# A lower bound on the energy of every unrestricted Hartree–Fock determinant with a given spin projection: one C–H σ bond and two lone pairs of the anion [CH2-]NN

The anion CH₅N₂⁻ (SMILES [CH2-]NN, with its heavy atoms numbered from the left). Bond lengths in Å: C–H5 1.13. We keep 6 electrons in 4 localized RHF/def2-SVP orbitals, and freeze the other 20. Filled in the mean field: 1 = sp(N2), 2 = σ(C–H5), 3 = sp(C). Empty: 4 = σ*(C–H5).

H = Σ h_pq E_pq + ½ Σ (pq|rs) (E_pq E_rs − δ_qr E_ps), where E_pq = a†_p↑ a_q↑ + a†_p↓ a_q↓. It is defined by these rounded integrals, in units of 10 millihartree, with h_pq = h_qp and (pq|rs) = (qp|rs) = (rs|pq). Any others are zero.
h11 = −205, h22 = −234, h33 = −198, h44 = −159, h12 = −3, h13 = −1, h23 = −10, h24 = −23, h34 = −5
(11|11) = 73, (11|22) = 27, (11|33) = 27, (11|44) = 27, (22|22) = 66, (22|33) = 40, (22|44) = 61, (33|33) = 57, (33|44) = 44, (44|44) = 62
(23|23) = 2, (24|24) = 15, (34|34) = 3
(11|14) = −2, (11|23) = −1, (11|24) = 3, (11|34) = −1, (22|12) = −1, (22|14) = 1, (22|23) = 1, (22|24) = −1, (22|34) = 4, (33|14) = 1, (33|23) = 3, (33|24) = 10, (44|12) = −1, (44|14) = 1, (44|23) = 1, (44|24) = 2, (44|34) = 2
(23|24) = 1, (23|34) = 2, (24|34) = −1

Proved bounds are rounded outwards, and the gaps between them come from the printed numbers. Means, estimates and other approximate numbers below are rounded one at a time, so a list of them can miss its exact total in the last digit, and one that shows as zero may just be small.

Let E be the lowest energy of any single determinant with three up and three down electrons, whose orbitals are real combinations of these and may differ between the spins. A self-consistent field calculation finds only a stationary point. The aim is to prove how far below it the global minimum can be.

## The energy as a quadratic polynomial

A determinant is described by a density matrix γ for each spin, which is symmetric, has γ² = γ, and has the number of electrons as its trace. The mean-field determinant |2220⟩ has the energy −706. If δ↑ and δ↓ are the changes in γ from it, and δ is their sum, the energy changes by exactly
Σ_σ tr F_σ δ_σ + ½ Σ (pq|rs) δ_pq δ_rs − ½ Σ_σ Σ (pr|qs) δ_σpq δ_σrs.
Its Fock matrix F_σpq = h_pq + Σ (pq|rs)(γ↑ + γ↓)_rs − Σ (pr|qs) γ_σrs is
for both spins: F11 = −24, F22 = −36, F33 = −9, F44 = 87, F12 = −4, F13 = −1, F14 = 2, F23 = −8
The exchange term makes this polynomial non-convex. But we may add Σ_σ tr Λ_σ (γ_σ² − γ_σ) for any symmetric matrices Λ, as that is zero for every determinant. It adds tr Λ δ² to the quadratic part. If that makes it positive definite, completing the square gives a lower bound. We settle for the first such bound that comes within 2 millihartree of our upper bound, if one does.

## The natural multipliers

To cancel the linear terms among the filled orbitals and among the empty ones, take Λ = γ (μ − F) γ + (1 − γ)(F − μ)(1 − γ), where μ is free because the trace of δ_σ is zero. That leaves only the elements of F between filled and empty orbitals, which vanish at a stationary point. Choose μ to make the quadratic part as positive as possible:
for both spins, μ = 40: Λ11 = 64, Λ22 = 76, Λ33 = 49, Λ44 = 47, Λ12 = 4, Λ13 = 1, Λ23 = 8

Two kinds of change are most likely to make the quadratic part negative, because they move the two spins oppositely and so cost no Coulomb energy. Let Δ = F_aa − F_ii, averaged over the spins that move. Rotating a filled orbital i towards an empty one a, with δ↑_ia = −δ↓_ia = x, gives 2x² (Δ − (ii|aa) − (ia|ia)). Moving occupation, with δ↑_aa = −δ↑_ii = −δ↓_aa = δ↓_ii = x, gives 2x² (Δ − ½ (ii|ii) − ½ (aa|aa) + (ia|ia)).

| i → a | Δ | bracket for rotating | bracket for moving occupation |
| --- | --- | --- | --- |
| 1 → 4 | 111 | 84 | 43.5 |
| 2 → 4 | 123 | 47 | 74 |
| 3 → 4 | 96 | 49 | 39.5 |

An exact Cholesky factorization shows that the quadratic part is positive definite on traceless δ↑ and δ↓. Its lowest eigenvalue, for tr δ↑² + tr δ↓² = 1, is about 18. Completing the square on the linear terms that remain puts the polynomial's minimum at most 0.1 below −706, so E ≥ −706.10.

Going downhill numerically from 40 random starts gets only about 0.096 below the mean field, so we keep the mean-field determinant.

## What correlation adds

Let E′ be the lowest energy of any state of 6 electrons.

H is small enough to diagonalize numerically, so we use the ground state and its energy to choose a short trial state, allowing up to six configurations and 20 determinants in all. For an upper bound, mix these configurations, where |↑22↓⟩ means a†_1↑ a†_2↑ a†_2↓ a†_3↑ a†_3↓ a†_4↓ acting on the vacuum, and so on:
φ1 = |2220⟩
φ2 = |2022⟩
φ3 = |↑22↓⟩ − |↓22↑⟩
The determinant |2220⟩ has the energy −2·205 − 2·234 − 2·198 + 73 + 66 + 57 + 4·27 + 4·27 + 4·40 − 2·2 = −706. By the Slater–Condon rules, the lower triangle of ⟨φi|H + 706|φj⟩ is
φ1: 0
φ2: 15, 160
φ3: 4, 0, 168
Take ψ′ = 50 φ1 − 5 φ2 − φ3. Then ⟨ψ′|H + 706|ψ′⟩ = −3732 and ⟨ψ′|ψ′⟩ = 2527, so E′ ≤ −706 − 3732/2527 ≤ −707.47.

So no such determinant comes within 1.37 of the true energy.

## Result

So −706.10 ≤ E ≤ −706.00 is proved for this Hamiltonian. No such determinant is more than 0.10 below the mean-field one.

# The same method for one C–H σ bond and two lone pairs of the anion [CH2-]NN with its C–H5 bond stretched to 1.75 Å

The anion CH₅N₂⁻ (SMILES [CH2-]NN, with its heavy atoms numbered from the left), with its C–H5 bond stretched from 1.13 to 1.75 Å. We keep 6 electrons in 4 localized RHF/def2-SVP orbitals, and freeze the other 20. Filled in the mean field: 1 = sp(N2), 2 = σ(C–H5), 3 = sp(C). Empty: 4 = σ*(C–H5).

H = Σ h_pq E_pq + ½ Σ (pq|rs) (E_pq E_rs − δ_qr E_ps), where E_pq = a†_p↑ a_q↑ + a†_p↓ a_q↓. It is defined by these rounded integrals, in units of 10 millihartree, with h_pq = h_qp and (pq|rs) = (qp|rs) = (rs|pq). Any others are zero.
h11 = −200, h22 = −173, h33 = −194, h44 = −167, h12 = −4, h13 = −2, h14 = −1, h23 = −10, h24 = −23, h34 = −5
(11|11) = 73, (11|22) = 23, (11|33) = 27, (11|44) = 27, (22|22) = 49, (22|33) = 32, (22|44) = 45, (33|33) = 61, (33|44) = 46, (44|44) = 54
(14|14) = 1, (23|23) = 2, (24|24) = 13, (34|34) = 5
(11|14) = −4, (11|24) = 4, (11|34) = −1, (22|14) = 1, (22|23) = 2, (22|24) = −5, (22|34) = 4, (33|12) = 1, (33|14) = 2, (33|23) = 1, (33|24) = 11, (44|14) = 2, (44|23) = 2, (44|24) = 5, (44|34) = 2
(12|24) = 1, (23|24) = 1, (23|34) = 3

Let E be the lowest energy of any single determinant with three up and three down electrons, whose orbitals are real combinations of these and may differ between the spins.

## The energy as a quadratic polynomial

The mean-field determinant |2220⟩ has the energy −627.
Its Fock matrix F_σpq = h_pq + Σ (pq|rs)(γ↑ + γ↓)_rs − Σ (pr|qs) γ_σrs is
for both spins: F11 = −27, F22 = −16, F33 = −17, F44 = 50, F12 = −2, F13 = −2, F23 = −7, F24 = −1

## The natural multipliers

Choose μ to make the quadratic part as positive as possible:
for both spins, μ = 23: Λ11 = 50, Λ22 = 39, Λ33 = 40, Λ44 = 27, Λ12 = 2, Λ13 = 2, Λ23 = 7

| i → a | Δ | bracket for rotating | bracket for moving occupation |
| --- | --- | --- | --- |
| 1 → 4 | 77 | 49 | 14.5 |
| 2 → 4 | 66 | 8 | 27.5 |
| 3 → 4 | 67 | 16 | 14.5 |

An exact Cholesky factorization shows that the quadratic part is positive definite on traceless δ↑ and δ↓. Its lowest eigenvalue, for tr δ↑² + tr δ↓² = 1, is about 0.90. Completing the square on the linear terms that remain puts the polynomial's minimum at most 0.04 below −627, so E ≥ −627.04.

Going downhill numerically from 40 random starts gets only about 0.034 below the mean field, so we keep the mean-field determinant.

## What correlation adds

Let E′ be the lowest energy of any state of 6 electrons.

H is small enough to diagonalize numerically, so we use the ground state and its energy to choose a short trial state, allowing up to six configurations and 20 determinants in all. For an upper bound, mix these configurations, where |2↑2↓⟩ means a†_1↑ a†_1↓ a†_2↑ a†_3↑ a†_3↓ a†_4↓ acting on the vacuum, and so on:
φ1 = |2220⟩
φ2 = |2022⟩
φ3 = |2202⟩
φ4 = |2↑2↓⟩ − |2↓2↑⟩
The determinant |2220⟩ has the energy −2·200 − 2·173 − 2·194 + 73 + 49 + 61 + 4·23 + 4·27 + 4·32 − 2·2 = −627. By the Slater–Condon rules, the lower triangle of ⟨φi|H + 627|φj⟩ is
φ1: 0
φ2: 13, 81
φ3: 5, 2, 75
φ4: −2, 18, −6, 94
Take ψ′ = 20 φ1 − 3 φ2 − φ3 + φ4. Then ⟨ψ′|H + 627|ψ′⟩ = −1026 and ⟨ψ′|ψ′⟩ = 412, so E′ ≤ −627 − 1026/412 ≤ −629.49.

So no such determinant comes within 2.45 of the true energy.

## Result

So −627.04 ≤ E ≤ −627.00 is proved for this Hamiltonian. No such determinant is more than 0.04 below the mean-field one.

# The same method for one C–H σ bond and two lone pairs of the anion [CH2-]NN with its C–H5 bond stretched to 2.50 Å

The anion CH₅N₂⁻ (SMILES [CH2-]NN, with its heavy atoms numbered from the left), with its C–H5 bond stretched from 1.13 to 2.50 Å. We keep 6 electrons in 4 localized RHF/def2-SVP orbitals, and freeze the other 20. Filled in the mean field: 1 = sp(N2), 2 = σ(C–H5), 3 = sp(C). Empty: 4 = σ*(C–H5).

H = Σ h_pq E_pq + ½ Σ (pq|rs) (E_pq E_rs − δ_qr E_ps), where E_pq = a†_p↑ a_q↑ + a†_p↓ a_q↓. It is defined by these rounded integrals, in units of 10 millihartree, with h_pq = h_qp and (pq|rs) = (qp|rs) = (rs|pq). Any others are zero.
h11 = −196, h22 = −135, h33 = −189, h44 = −165, h12 = −3, h13 = −3, h14 = −1, h23 = −4, h24 = −19, h34 = −4
(11|11) = 73, (11|22) = 19, (11|33) = 27, (11|44) = 29, (22|22) = 44, (22|33) = 24, (22|44) = 32, (33|33) = 63, (33|44) = 49, (44|44) = 52
(14|14) = 1, (23|23) = 1, (24|24) = 9, (34|34) = 6
(11|12) = −1, (11|14) = −5, (11|24) = 4, (22|14) = 1, (22|23) = 1, (22|24) = −8, (22|34) = 3, (33|12) = 1, (33|14) = 2, (33|24) = 10, (44|12) = 1, (44|14) = 2, (44|23) = 1, (44|24) = 8, (44|34) = 2
(12|24) = 1, (13|34) = 1, (14|24) = 1, (23|34) = 2

Let E be the lowest energy of any single determinant with three up and three down electrons, whose orbitals are real combinations of these and may differ between the spins.

## The energy as a quadratic polynomial

The mean-field determinant |2220⟩ has the energy −582.
Its Fock matrix F_σpq = h_pq + Σ (pq|rs)(γ↑ + γ↓)_rs − Σ (pr|qs) γ_σrs is
for both spins: F11 = −31, F22 = −6, F33 = −25, F44 = 39, F12 = −2, F13 = −3, F14 = −2, F23 = −3, F24 = −1, F34 = 2

## The natural multipliers

Choose μ to make the quadratic part as positive as possible:
for both spins, μ = 17: Λ11 = 48, Λ22 = 23, Λ33 = 42, Λ44 = 22, Λ12 = 2, Λ13 = 3, Λ23 = 3

| i → a | Δ | bracket for rotating | bracket for moving occupation |
| --- | --- | --- | --- |
| 1 → 4 | 70 | 40 | 8.5 |
| 2 → 4 | 45 | 4 | 6 |
| 3 → 4 | 64 | 9 | 12.5 |

Here the quadratic part isn't positive. Its lowest eigenvalue, for tr δ↑² + tr δ↓² = 1, is about −5.9. For example, with the nonzero elements
δ↑22 = −1, δ↑44 = 1, δ↑24 = 1, δ↓22 = 1, δ↓44 = −1, δ↓24 = −1
it is −44. Either there is a lower determinant, or these multipliers are too weak to show that there isn't.

## A lower determinant

Going downhill numerically from 40 random starts, and keeping the lowest result, leads to these orbitals, as unnormalized combinations of orbitals 1 to 4:
for both spins: (1, 0, 0, 0.05), (0, 1, 0, 0.02) and (0, 0, 1, −0.07)
Its occupations are about (2.00, 2.00, 1.99, 0.02), and its mean of S² is about 0.00. Evaluating its energy exactly gives E ≤ −582.50, which is about 0.50 below the mean field.

Its Fock matrix, which the working uses unrounded, has these elements, apart from any that round to zero:
for both spins: F11 = −31.2, F22 = −7, F33 = −23.7, F44 = 39, F12 = −2.1, F13 = −3.2, F14 = −3.2, F23 = −2.8, F24 = −1, F34 = 4.1

With the same rule for Λ about this determinant, the best choice is μ = 17 for both spins.

The quadratic part's lowest eigenvalue is then about −5.2, which isn't enough.

## Using the limits on the occupations

So far nothing says directly that each occupation lies between 0 and 1. The term (pp|pp) δ↑_pp δ↓_pp can then be negative even for a filled or an empty orbital, by taking one spin's occupation outside that range. But γ↑_pp γ↓_pp and (1 − γ↑_pp)(1 − γ↓_pp) are nonnegative, so we may subtract multiples of them, which cancels part of that term. Tuning for the most positive quadratic part, with a penalty on large multiples, and then rounding, subtract
43(1 − γ↑22)(1 − γ↓22) + 23 γ↑44 γ↓44

With the same rule for Λ about this determinant, the best choice is μ = 14 for both spins.

The quadratic part's lowest eigenvalue is then about −0.91, which isn't enough.

## Tuning all the multipliers

Large enough multipliers always make the quadratic part positive, but they leave a linear term, and completing the square then costs something. Tuning all the multipliers numerically for the best bound, with a safety margin so that the quadratic part stays positive when they are rounded, gives
for both spins: Λ11 = 45.6, Λ22 = 20.7, Λ33 = 36.6, Λ44 = 28.2, Λ12 = 2.2, Λ13 = 3.1, Λ14 = 4.2, Λ23 = 2.8, Λ24 = 0.3, Λ34 = 0.8
and, in place of any earlier ones, the nonnegative products to subtract are 104.6(1 − γ↑11)(1 − γ↓11) + 44.6(1 − γ↑22)(1 − γ↓22) + 8.6 γ↑44 γ↓44.

An exact Cholesky factorization shows that the quadratic part is positive definite on traceless δ↑ and δ↓. Its lowest eigenvalue, for tr δ↑² + tr δ↓² = 1, is about 0.18. Completing the square on the linear terms that remain puts the polynomial's minimum at most 0.31 below −582.5, so E ≥ −582.81.

## What correlation adds

Let E′ be the lowest energy of any state of 6 electrons.

H is small enough to diagonalize numerically, so we use the ground state and its energy to choose a short trial state, allowing up to six configurations and 20 determinants in all. For an upper bound, mix these configurations, where |2↑2↓⟩ means a†_1↑ a†_1↓ a†_2↑ a†_3↑ a†_3↓ a†_4↓ acting on the vacuum, and so on:
φ1 = |2220⟩
φ2 = |2022⟩
φ3 = |2202⟩
φ4 = |2↑2↓⟩ − |2↓2↑⟩
φ5 = |22↑↓⟩ − |22↓↑⟩
The determinant |2220⟩ has the energy −2·196 − 2·135 − 2·189 + 73 + 44 + 63 + 4·19 + 4·27 + 4·24 − 2·1 = −582. By the Slater–Condon rules, the lower triangle of ⟨φi|H + 582|φj⟩ is
φ1: 0
φ2: 9, 76
φ3: 6, 1, 59
φ4: −2, 30, −4, 62
φ5: 4, 0, 8, 4, 54
Take ψ′ = 20 φ1 − 3 φ2 − 2 φ3 + 2 φ4 − φ5. Then ⟨ψ′|H + 582|ψ′⟩ = −958 and ⟨ψ′|ψ′⟩ = 423, so E′ ≤ −582 − 958/423 ≤ −584.26.

So no such determinant comes within 1.45 of the true energy.

## Result

So −582.81 ≤ E ≤ −582.50 is proved for this Hamiltonian. No such determinant is more than 0.31 below the one that was found.

# The same method for 6 electrons in 5 orbitals of TiCl₄ with its Ti–Cl2, Ti–Cl3, Ti–Cl4 and Ti–Cl5 bonds stretched to 2.60 Å

TiCl₄, tetrahedral at the metal, with its Ti–Cl2, Ti–Cl3, Ti–Cl4 and Ti–Cl5 bonds stretched from 2.25 to 2.60 Å. We keep 6 electrons in 5 localized RHF/def2-SVP orbitals, and freeze the other 84. Filled in the mean field: 1 = σ(Ti–Cl2), 2 = p(Cl2), 3 = p′(Cl2). Empty: 4 = dz²(Ti), 5 = σ*(Ti–Cl2).

H = Σ h_pq E_pq + ½ Σ (pq|rs) (E_pq E_rs − δ_qr E_ps), where E_pq = a†_p↑ a_q↑ + a†_p↓ a_q↓. It is defined by these rounded integrals, in units of 10 millihartree, with h_pq = h_qp and (pq|rs) = (qp|rs) = (rs|pq). Any others are zero.
h11 = −272, h22 = −268, h33 = −268, h44 = −151, h55 = −167, h15 = 41, h24 = 4, h34 = 11
(11|11) = 50, (11|22) = 42, (11|33) = 42, (11|44) = 29, (11|55) = 33, (22|22) = 51, (22|33) = 45, (22|44) = 21, (22|55) = 26, (33|33) = 51, (33|44) = 21, (33|55) = 26, (44|44) = 60, (44|55) = 46, (55|55) = 42
(12|12) = 3, (13|13) = 3, (15|15) = 8, (23|23) = 3, (25|25) = 1, (34|34) = 1, (35|35) = 1, (45|45) = 1
(11|15) = −6, (11|34) = −1, (22|15) = −9, (22|24) = −1, (22|34) = −3, (33|15) = −9, (33|24) = −1, (33|34) = −4, (44|15) = 11, (44|24) = 1, (44|34) = 4, (55|15) = 6, (55|24) = 1, (55|34) = 2
(12|25) = −1, (13|35) = −1, (14|45) = 1, (15|24) = 1, (15|34) = 2

Let E be the lowest energy of any single determinant with three up and three down electrons, whose orbitals are real combinations of these and may differ between the spins.

## The energy as a quadratic polynomial

The mean-field determinant |22200⟩ has the energy −966.
Its Fock matrix F_σpq = h_pq + Σ (pq|rs)(γ↑ + γ↓)_rs − Σ (pr|qs) γ_σrs is
for both spins: F11 = −60, F22 = −49, F33 = −49, F44 = −10, F55 = −7, F15 = 1, F24 = 1, F34 = −1

## The natural multipliers

Choose μ to make the quadratic part as positive as possible:
for both spins, μ = −33: Λ11 = 27, Λ22 = 16, Λ33 = 16, Λ44 = 23, Λ55 = 26

| i → a | Δ | bracket for rotating | bracket for moving occupation |
| --- | --- | --- | --- |
| 1 → 4 | 50 | 21 | −5 |
| 1 → 5 | 53 | 12 | 15 |
| 2 → 4 | 39 | 18 | −16.5 |
| 2 → 5 | 42 | 15 | −3.5 |
| 3 → 4 | 39 | 17 | −15.5 |
| 3 → 5 | 42 | 15 | −3.5 |

Here the quadratic part isn't positive. Its lowest eigenvalue, for tr δ↑² + tr δ↓² = 1, is about −9.0. For example, with the nonzero elements
δ↑23 = 1, δ↓23 = −1
it is −32. Either there is a lower determinant, or these multipliers are too weak to show that there isn't.

## A lower determinant

Going downhill numerically from 40 random starts, and keeping the lowest result, leads to these orbitals, as unnormalized combinations of orbitals 1 to 5:
for both spins: (1, 0, 0, 0, −0.04), (0, 1, 0, −0.05, 0) and (0, 0, 1, 0.06, 0)
Its occupations are about (2.00, 2.00, 1.99, 0.01, 0.00), and its mean of S² is about 0.00. Evaluating its energy exactly gives E ≤ −966.28, which is about 0.28 below the mean field.

Its Fock matrix, which the working uses unrounded, has these elements, apart from any that round to zero:
for both spins: F11 = −59.9, F22 = −48.5, F33 = −48.1, F44 = −11.1, F55 = −7, F15 = 1.9, F23 = −0.2, F24 = 1.9, F34 = −2.3

With the same rule for Λ about this determinant, the best choice is μ = −34 for both spins.

The quadratic part's lowest eigenvalue is then about −9.9, which isn't enough.

## Using the limits on the occupations

Tuning for the most positive quadratic part, with a penalty on large multiples, and then rounding, subtract
9(1 − γ↑22)(1 − γ↓22) + 11(1 − γ↑33)(1 − γ↓33) + 13 γ↑44 γ↓44

With the same rule for Λ about this determinant, the best choice is μ = −30 for both spins.

The quadratic part's lowest eigenvalue is then about −5.8, which isn't enough.

## Tuning all the multipliers

Tuning all the multipliers numerically for the best bound, with a safety margin so that the quadratic part stays positive when they are rounded, gives
for both spins: Λ11 = 36.6, Λ22 = 24.4, Λ33 = 24.3, Λ44 = 23.2, Λ55 = 27.7, Λ15 = 5.5, Λ23 = 0.4, Λ24 = −0.3, Λ34 = 0.3
and, in place of any earlier ones, the nonnegative products to subtract are 15.5(1 − γ↑11)(1 − γ↓11) + 7.9(1 − γ↑22)(1 − γ↓22) + 9.5(1 − γ↑33)(1 − γ↓33) + 16 γ↑44 γ↓44.

An exact Cholesky factorization shows that the quadratic part is positive definite on traceless δ↑ and δ↓. Its lowest eigenvalue, for tr δ↑² + tr δ↓² = 1, is about 0.12. Completing the square on the linear terms that remain puts the polynomial's minimum at most 2.13 below −966.28, so E ≥ −968.41.

That leaves room for a lower determinant, so we try 260 more random starts, but they do no better than the first 40.

## Result

So −968.41 ≤ E ≤ −966.28 is proved for this Hamiltonian. No such determinant is more than 2.13 below the one that was found.

# The same method for 6 electrons in 5 orbitals of TiCl₄ with its Ti–Cl2, Ti–Cl3, Ti–Cl4 and Ti–Cl5 bonds stretched to 3.10 Å

TiCl₄, tetrahedral at the metal, with its Ti–Cl2, Ti–Cl3, Ti–Cl4 and Ti–Cl5 bonds stretched from 2.25 to 3.10 Å. We keep 6 electrons in 5 localized RHF/def2-SVP orbitals, and freeze the other 84. Filled in the mean field: 1 = σ(Ti–Cl2), 2 = p(Cl2), 3 = p′(Cl2). Empty: 4 = dz²(Ti), 5 = σ*(Ti–Cl2).

H = Σ h_pq E_pq + ½ Σ (pq|rs) (E_pq E_rs − δ_qr E_ps), where E_pq = a†_p↑ a_q↑ + a†_p↓ a_q↓. It is defined by these rounded integrals, in units of 10 millihartree, with h_pq = h_qp and (pq|rs) = (qp|rs) = (rs|pq). Any others are zero.
h11 = −240, h22 = −264, h33 = −264, h44 = −135, h55 = −167, h15 = 51, h24 = 2, h34 = 6
(11|11) = 41, (11|22) = 39, (11|33) = 39, (11|44) = 28, (11|55) = 32, (22|22) = 52, (22|33) = 47, (22|44) = 17, (22|55) = 25, (33|33) = 52, (33|44) = 17, (33|55) = 25, (44|44) = 63, (44|55) = 44, (55|55) = 39
(12|12) = 2, (13|13) = 2, (15|15) = 11, (23|23) = 3, (25|25) = 1, (35|35) = 1, (45|45) = 1
(11|15) = −6, (22|15) = −12, (22|24) = −1, (22|34) = −2, (33|15) = −12, (33|24) = −1, (33|34) = −2, (44|15) = 14, (44|24) = 1, (44|34) = 2, (55|15) = 6, (55|34) = 1
(12|25) = −1, (13|35) = −1, (14|45) = 1, (15|34) = 1

Let E be the lowest energy of any single determinant with three up and three down electrons, whose orbitals are real combinations of these and may differ between the spins.

## The energy as a quadratic polynomial

The mean-field determinant |22200⟩ has the energy −905.
Its Fock matrix F_σpq = h_pq + Σ (pq|rs)(γ↑ + γ↓)_rs − Σ (pr|qs) γ_σrs is
for both spins: F11 = −47, F22 = −45, F33 = −45, F44 = −11, F55 = −16, F15 = −1, F24 = −1

## The natural multipliers

Choose μ to make the quadratic part as positive as possible:
for both spins, μ = −32: Λ11 = 15, Λ22 = 13, Λ33 = 13, Λ44 = 21, Λ55 = 16

| i → a | Δ | bracket for rotating | bracket for moving occupation |
| --- | --- | --- | --- |
| 1 → 4 | 36 | 8 | −16 |
| 1 → 5 | 31 | −12 | 2 |
| 2 → 4 | 34 | 17 | −23.5 |
| 2 → 5 | 29 | 3 | −15.5 |
| 3 → 4 | 34 | 17 | −23.5 |
| 3 → 5 | 29 | 3 | −15.5 |

Here the quadratic part isn't positive. Its lowest eigenvalue, for tr δ↑² + tr δ↓² = 1, is about −13. For example, with the nonzero elements
δ↑22 = −1, δ↑33 = −1, δ↑44 = −1, δ↑55 = 3, δ↑15 = 1, δ↓22 = 1, δ↓33 = 1, δ↓44 = 1, δ↓55 = −3, δ↓15 = −1
it is −224. Either there is a lower determinant, or these multipliers are too weak to show that there isn't.

## A lower determinant

Going downhill numerically from 40 random starts, and keeping the lowest result, leads to these orbitals, as unnormalized combinations of orbitals 1 to 5:
for spin up: (1, 0, 0, 0, 0.77), (0, 1, 0, 0.03, 0) and (0, 0, 1, −0.02, 0)
for spin down: (1, 0, 0, 0, −0.42), (0, 1, 0, 0.02, 0) and (0, 0, 1, −0.02, 0)
Its occupations are about (1.48, 2.00, 2.00, 0.00, 0.52), and its mean of S² is about 0.76. Evaluating its energy exactly gives E ≤ −908.26, which is about 3.26 below the mean field.

Its Fock matrix, which the working uses unrounded, has these elements, apart from any that round to zero:
for spin up: F11 = −36.3, F22 = −53.9, F33 = −54.1, F44 = −0.5, F55 = −27.1, F15 = −17.2, F24 = −1.5, F34 = 1.1
for spin down: F11 = −53, F22 = −55.9, F33 = −56, F44 = 1.5, F55 = −10.8, F15 = 21.6, F24 = −1.3, F34 = 1.1

With the same rule for Λ about this determinant, the best choice is μ = −32 for spin up and μ = −36 for spin down.

The quadratic part's lowest eigenvalue is then about −4.3, which isn't enough.

## Using the limits on the occupations

Tuning for the most positive quadratic part, with a penalty on large multiples, and then rounding, subtract
7(1 − γ↑11)(1 − γ↓11) + 14 γ↑55 γ↓55

With the same rule for Λ about this determinant, the best choice is μ = −32 for spin up and μ = −35 for spin down.

The quadratic part's lowest eigenvalue is then about −3.8, which isn't enough.

## Tuning all the multipliers

Tuning all the multipliers numerically for the best bound, with a safety margin so that the quadratic part stays positive when they are rounded, gives
for spin up: Λ11 = 30.1, Λ22 = 25.2, Λ33 = 25.3, Λ44 = 26.7, Λ55 = 23.8, Λ15 = 3, Λ23 = 0.2, Λ24 = −0.3
for spin down: Λ11 = 29.6, Λ22 = 25.2, Λ33 = 25.2, Λ44 = 26.6, Λ55 = 23.8, Λ15 = 3, Λ23 = 0.2, Λ24 = −0.3
and, in place of any earlier ones, the nonnegative products to subtract are 2.8(1 − γ↑22)(1 − γ↓22) + 3.2(1 − γ↑33)(1 − γ↓33) + 14.8 γ↑44 γ↓44.

An exact Cholesky factorization shows that the quadratic part is positive definite on traceless δ↑ and δ↓. Its lowest eigenvalue, for tr δ↑² + tr δ↓² = 1, is about 0.13. Completing the square on the linear terms that remain puts the polynomial's minimum at most 4.94 below −908.26, so E ≥ −913.20.

That leaves room for a lower determinant, so we try 260 more random starts, but they do no better than the first 40.

## Result

So −913.20 ≤ E ≤ −908.26 is proved for this Hamiltonian. No such determinant is more than 4.94 below the one that was found.

# The same method for 6 electrons in 5 orbitals of TiCl₄ with its Ti–Cl2, Ti–Cl3, Ti–Cl4 and Ti–Cl5 bonds stretched to 4.45 Å

TiCl₄, tetrahedral at the metal, with its Ti–Cl2, Ti–Cl3, Ti–Cl4 and Ti–Cl5 bonds stretched from 2.25 to 4.45 Å. We keep 6 electrons in 5 localized RHF/def2-SVP orbitals, and freeze the other 84. Filled in the mean field: 1 = σ(Ti–Cl2), 2 = p(Cl2), 3 = p′(Cl2). Empty: 4 = dz²(Ti), 5 = σ*(Ti–Cl2).

H = Σ h_pq E_pq + ½ Σ (pq|rs) (E_pq E_rs − δ_qr E_ps), where E_pq = a†_p↑ a_q↑ + a†_p↓ a_q↓. It is defined by these rounded integrals, in units of 10 millihartree, with h_pq = h_qp and (pq|rs) = (qp|rs) = (rs|pq). Any others are zero.
h11 = −208, h22 = −257, h33 = −257, h44 = −105, h55 = −155, h15 = 66, h34 = 1
(11|11) = 35, (11|22) = 35, (11|33) = 35, (11|44) = 25, (11|55) = 29, (22|22) = 53, (22|33) = 47, (22|44) = 12, (22|55) = 23, (33|33) = 53, (33|44) = 12, (33|55) = 23, (44|44) = 64, (44|55) = 39, (55|55) = 34
(12|12) = 2, (13|13) = 2, (14|14) = 1, (15|15) = 16, (23|23) = 3, (25|25) = 1, (35|35) = 1, (45|45) = 1
(11|15) = −6, (22|15) = −16, (33|15) = −16, (44|15) = 18, (55|15) = 6
(12|25) = −1, (13|35) = −1, (14|45) = 1

Let E be the lowest energy of any single determinant with three up and three down electrons, whose orbitals are real combinations of these and may differ between the spins.

## The energy as a quadratic polynomial

The mean-field determinant |22200⟩ has the energy −849.
Its Fock matrix F_σpq = h_pq + Σ (pq|rs)(γ↑ + γ↓)_rs − Σ (pr|qs) γ_σrs is
for both spins: F11 = −37, F22 = −45, F33 = −45, F44 = −8, F55 = −23, F15 = −2, F34 = 1

## The natural multipliers

Choose μ to make the quadratic part as positive as possible:
for both spins, μ = −32: Λ11 = 5, Λ22 = 13, Λ33 = 13, Λ44 = 24, Λ55 = 9

| i → a | Δ | bracket for rotating | bracket for moving occupation |
| --- | --- | --- | --- |
| 1 → 4 | 29 | 3 | −19.5 |
| 1 → 5 | 14 | −31 | −4.5 |
| 2 → 4 | 37 | 25 | −21.5 |
| 2 → 5 | 22 | −2 | −20.5 |
| 3 → 4 | 37 | 25 | −21.5 |
| 3 → 5 | 22 | −2 | −20.5 |

Here the quadratic part isn't positive. Its lowest eigenvalue, for tr δ↑² + tr δ↓² = 1, is about −18. For example, with the nonzero elements
δ↑22 = −1, δ↑33 = −1, δ↑55 = 2, δ↑15 = 1, δ↓22 = 1, δ↓33 = 1, δ↓55 = −2, δ↓15 = −1
it is −234. Either there is a lower determinant, or these multipliers are too weak to show that there isn't.

## A lower determinant

Going downhill numerically from 40 random starts, and keeping the lowest result, leads to these orbitals, as unnormalized combinations of orbitals 1 to 5:
for spin up: (1, 0, 0, 0, 1.29), (0, 1, 0, 0, 0) and (0, 0, 1, −0.02, 0)
for spin down: (1, 0, 0, 0, −0.64), (0, 1, 0, 0, 0) and (0, 0, 1, −0.02, 0)
Its occupations are about (1.08, 2.00, 2.00, 0.00, 0.92), and its mean of S² is about 0.99. Evaluating its energy exactly gives E ≤ −863.74, which is about 14.74 below the mean field.

Its Fock matrix, which the working uses unrounded, has these elements, apart from any that round to zero:
for spin up: F11 = −25.2, F22 = −55.4, F33 = −55.4, F44 = 4.9, F55 = −35.1, F15 = −19.3, F34 = 1.2
for spin down: F11 = −42.8, F22 = −57.6, F33 = −57.6, F44 = 6.8, F55 = −17.8, F15 = 26.9, F34 = 1.2

With the same rule for Λ about this determinant, the best choice is μ = −31 for spin up and μ = −36 for spin down.

The quadratic part's lowest eigenvalue is then about −2.3, which isn't enough.

## Using the limits on the occupations

Tuning for the most positive quadratic part, with a penalty on large multiples, and then rounding, subtract
10(1 − γ↑11)(1 − γ↓11) + 14 γ↑55 γ↓55

With the same rule for Λ about this determinant, the best choice is μ = −31 for spin up and μ = −35 for spin down.

The quadratic part's lowest eigenvalue is then about −1.6, which isn't enough.

## Tuning all the multipliers

Tuning all the multipliers numerically for the best bound, with a safety margin so that the quadratic part stays positive when they are rounded, gives
for spin up: Λ11 = 27.5, Λ22 = 25.2, Λ33 = 25.2, Λ44 = 30.9, Λ55 = 23.3, Λ15 = 1.7, Λ34 = 0.4
for spin down: Λ11 = 27.2, Λ22 = 25.1, Λ33 = 25.1, Λ44 = 30.7, Λ55 = 22.7, Λ15 = 2.3, Λ34 = 0.4
and, in place of any earlier ones, the nonnegative products to subtract are 1.9(1 − γ↑22)(1 − γ↓22) + 1.9(1 − γ↑33)(1 − γ↓33) + 25.2 γ↑44 γ↓44.

An exact Cholesky factorization shows that the quadratic part is positive definite on traceless δ↑ and δ↓. Its lowest eigenvalue, for tr δ↑² + tr δ↓² = 1, is about 0.12. Completing the square on the linear terms that remain puts the polynomial's minimum at most 1.83 below −863.74, so E ≥ −865.57.

That leaves room for a lower determinant, so we try 260 more random starts, but they do no better than the first 40.

## Result

So −865.57 ≤ E ≤ −863.74 is proved for this Hamiltonian. No such determinant is more than 1.83 below the one that was found.